The two lowest ¹D° levels of He, with all forces screened at κ = 0.04

Two electrons move in continuous space around a fixed nucleus of charge 2. In atomic units,
H = p₁²/2 + p₂²/2 − 2exp(−0.04r₁)/r₁ − 2exp(−0.04r₂)/r₂ + exp(−0.04r₁₂)/r₁₂.
The ¹D° sector has L = 2, odd parity and symmetry in the positions of 1 and 2. It has no s orbitals, so its continuum starts at E∞, the screened 2p energy of He⁺. Enclose its lowest levels E₁ ≤ E₂, relative to the binding energies Bₖ = E∞ − Eₖ, taking the bound on E₃ from a homotopy.

Bounds and the final ranges are rounded outwards (lower ends down, upper ends up), but Ritz values along the path to the nearest. Gaps, shortfalls and margins come from the printed numbers, unless stated otherwise.

The start. Dropping exp(−0.04r₁₂)/r₁₂ leaves H(0), two electrons in −2exp(−0.04r)/r. Counting nodes in interval arithmetic gives −0.423853593 ≤ E∞ ≤ −0.423853592. Every other orbital with l ≥ 1 lies above −0.16, and twice that exceeds E∞, so below E∞ one electron stays in 2p. Screening raises a level by between 0 and 0.08:
orbital | Coulomb | screened ≥ | Coulomb + 0.08
3d | −0.2222222 | −0.1500606 | −0.1422222
4d | −0.1250000 | −0.0597607 | −0.0450000
5d | −0.0800000 | −0.0226767 | 0
6d | −0.0555556 | −0.0067411 | 0.0244444
7d | −0.0408163 | −0.0007696 | 0.0391837
Adding E∞, the lowest ¹D° levels of H(0) are at least −0.573915 (2p3d), −0.483615 (2p4d), −0.446531 (2p5d), −0.430595 (2p6d) and −0.424624 (2p7d).

The homotopy. H(t) = H(0) + t exp(−0.04r₁₂)/r₁₂ increases with t, so a lower bound on a level holds for all later t. Each step picks a t at which level j is still under the known bound ρ on level j + 1, and bounds level j by Temple's inequality, Eⱼ ≥ ⟨H⟩ − σ²/(ρ − ⟨H⟩), for a function of 129 terms with variance σ². It starts from H(0)'s level 5, and rounds each bound down:
t | known | ⟨H(t)⟩ | σ² | new
0.5 | E₅ ≥ −0.424624 | −0.4247217 | 8.44e-9 | E₄ ≥ −0.424809
0.91 | E₄ ≥ −0.424809 | −0.4249269 | 1.65e-8 | E₃ ≥ −0.425067
So the index falls from 5 to 3, and that level's Ritz value at t = 1 is −0.424193.

The lowest Ritz values along the path, in the homotopy's space of 129 terms, with – for those above E∞:
t | E₁ | E₂ | E₃ | E₄
0 | −0.573914 | −0.483614 | −0.446530 | −0.430594
0.25 | −0.538342 | −0.466327 | −0.438175 | −0.427033
0.5 | −0.506096 | −0.451609 | −0.431613 | −0.424722
0.75 | −0.477614 | −0.439606 | −0.426909 | –
1 | −0.453659 | −0.430573 | −0.424193 | –

Temple and Lehmann. Take the bound on E₃ as ρ = −0.425067. No level lies between E₂ and ρ, so (H − E₂)(H + 0.425067) ≥ 0. Any ψ with ⟨H⟩ < −0.425067 and variance σ² then gives E₂ ≥ ⟨H⟩ − σ²/(−0.425067 − ⟨H⟩). Temple's bound uses the second Rayleigh–Ritz function, and Lehmann's the function that maximizes the right-hand side, among
ψ = [Aw₂P(Ω) + Aw₁P(Ω − 2)] exp(−r₁ − 0.33r₂) + Aw₂P(Ω − 2) exp(−1.5r₁ − 1.5r₂) + (1 ↔ 2),
where wⱼ = xⱼ + iyⱼ, A = w₁z₂ − z₁w₂, and each P(n) is any polynomial of degree n in r₁, r₂, r₁₂ (absent for n < 0). The table gives the Ritz upper bound, that function's variance, the two lower bounds, and the gap from Lehmann to Ritz.
Ω | terms | Ritz | σ² | Temple | Lehmann | gap/B₂ | seconds
1 | 4 | −0.4252975 | 7.31e-4 | −3.6 | −0.459 | 5.0 | 0.03
2 | 12 | −0.4288743 | 2.40e-4 | −0.492 | −0.450 | 3.1 | 0.2
3 | 28 | −0.4302872 | 4.78e-5 | −0.4395 | −0.4337 | 0.51 | 0.4
4 | 55 | −0.4305017 | 1.90e-5 | −0.4340 | −0.43116 | 0.098 | 0.5
5 | 96 | −0.4305598 | 4.10e-6 | −0.43131 | −0.430628 | 0.010 | 1
6 | 154 | −0.4305704 | 1.00e-6 | −0.43076 | −0.430581 | 0.0016 | 3
Interval arithmetic certifies −0.430581 ≤ E₂ ≤ −0.4305704, and the upper bound gives the scale B₂ ≈ 0.006717.

A certificate of 9 terms:
ψ = (1 − 0.24r₂ + 0.075r₁₂ + 0.025r₂² − 0.01r₂r₁₂ + 0.00055r₁r₁₂ − 0.0011r₂³ + 0.00029r₂²r₁₂ − 0.000044r₁r₂r₁₂) Aw₂ exp(−r₁ − 0.33r₂) + (1 ↔ 2)
has ⟨H⟩ ≈ −0.43057 and σ² ≈ 3.78e-5. Subtracting 3.78e-5/0.005503 gives E₂ ≥ −0.4375, which is 1.0 B₂ short of the upper bound. Refitting without each term in turn, with unrounded coefficients, multiplies the shortfall by 2.3, 2.3, 1.8, 2.3, 1.6, 1.1, 2.8, 1.4, 1.1.

What mattered for E₂. With the space at Ω = 5 restricted in one way at a time, the unrounded bounds lie this far from the unrounded Ritz value at Ω = 6, in units of B₂:
restriction | terms | Ritz above | Lehmann below
full space | 96 | 0.0016 | 0.0085
without exp(−1.5r₁ − 1.5r₂) | 76 | 0.0025 | 0.033
no r₁₂ in P | 41 | 0.028 | 0.95
even powers of r₁₂ in P | 60 | 0.0039 | 0.40
P linear in r₁₂ | 68 | 0.0016 | 0.018
P quadratic in r₁₂ | 84 | 0.0016 | 0.0087
only the factor Aw₂ | 76 | 0.0017 | 0.028

Level 1. The lower bound on E₂, rounded down, now serves as ρ = −0.4306, with
ψ = [Aw₂P(Ω) + Aw₁P(Ω − 2)] exp(−r₁ − 0.56r₂) + Aw₂P(Ω − 2) exp(−1.5r₁ − 1.5r₂) + (1 ↔ 2).
Ω | terms | Ritz | σ² | Temple | Lehmann | gap/B₁ | seconds
0 | 1 | −0.440 | 0.00270 | −0.73 | −0.73 | 9.7 | 0.04
1 | 4 | −0.450 | 5.32e-4 | −0.478 | −0.470 | 0.67 | 0.07
2 | 12 | −0.45319 | 1.30e-4 | −0.4590 | −0.4543 | 0.037 | 0.3
3 | 28 | −0.45358 | 3.09e-5 | −0.4550 | −0.45374 | 0.0054 | 0.4
4 | 55 | −0.453650 | 5.35e-6 | −0.45389 | −0.453667 | 5.7e-4 | 0.8
5 | 96 | −0.4536579 | 7.88e-7 | −0.453693 | −0.4536599 | 6.7e-5 | 2
6 | 154 | −0.45365883 | 9.86e-8 | −0.4536632 | −0.45365902 | 6.4e-6 | 4
At Ω = 2, by the unrounded values, Lehmann gives up about 4.5e-4 in ⟨H⟩ to cut σ² from 1.30e-4 to 3.37e-5. So −0.45365902 ≤ E₁ ≤ −0.45365883, and the upper bound gives the scale B₁ ≈ 0.02981.

A certificate of 8 terms:
ψ = (1 + 0.046r₂ + 0.11r₁₂ − 0.019r₁r₂ − 0.005r₂r₁₂ + 0.02r₁r₁₂ + 0.0025r₂³) Aw₂ exp(−r₁ − 0.56r₂) + (−0.088) Aw₁ exp(−r₁ − 0.56r₂) + (1 ↔ 2)
has ⟨H⟩ ≈ −0.453398 and σ² ≈ 1.85e-5. Subtracting 1.85e-5/0.022798 gives E₁ ≥ −0.45421, which is 0.018 B₁ short of the upper bound. Refitted without each term in turn, the shortfall grows by factors of 16, 1.4, 5.2, 4.7, 1.5, 5.2, 14, 1.9.

Uncertified moments of three trial functions for E₁, where a cusp is the mean logarithmic slope of ψ/A at contact:
function | Ritz, Ω = 2 | Lehmann, Ω = 2 | Ritz, Ω = 6
⟨r₁⟩ = ⟨r₂⟩ | 5.648 | 5.358 | 5.929
⟨r₁₂⟩ | 9.326 | 8.787 | 9.865
⟨1/r₁₂⟩ | 0.1227 | 0.1296 | 0.1184
cusp in r₁ (Kato's value: −1) | −1.003 | −1.000 | −1.000

What the starting level buys:
start at t = 0 | steps in t | E₃ ≥ | margin over E₂'s upper bound, in B₂
E₃ ≥ −0.446531 | none | −0.446531 | too low
E₄ ≥ −0.430595 | 0.54 | −0.430954 | too low
E₅ ≥ −0.424624 | 0.5, 0.91 | −0.425067 | 0.82

What follows. One unit of energy is about 27.211 eV, and the approximate values come from the lower ends. The last 2 columns show how far each lower bound falls short of the best upper one, divided by that level's scale.
k | Bₖ | ≈ Bₖ in eV | H(0) | Lehmann
1 | 0.02980523 to 0.02980543 | 0.811 | 4.0 | 6.4e-6
2 | 0.0067168 to 0.0067275 | 0.183 | 7.9 | 0.0016
The third ¹D° level is bound by at most 0.0013.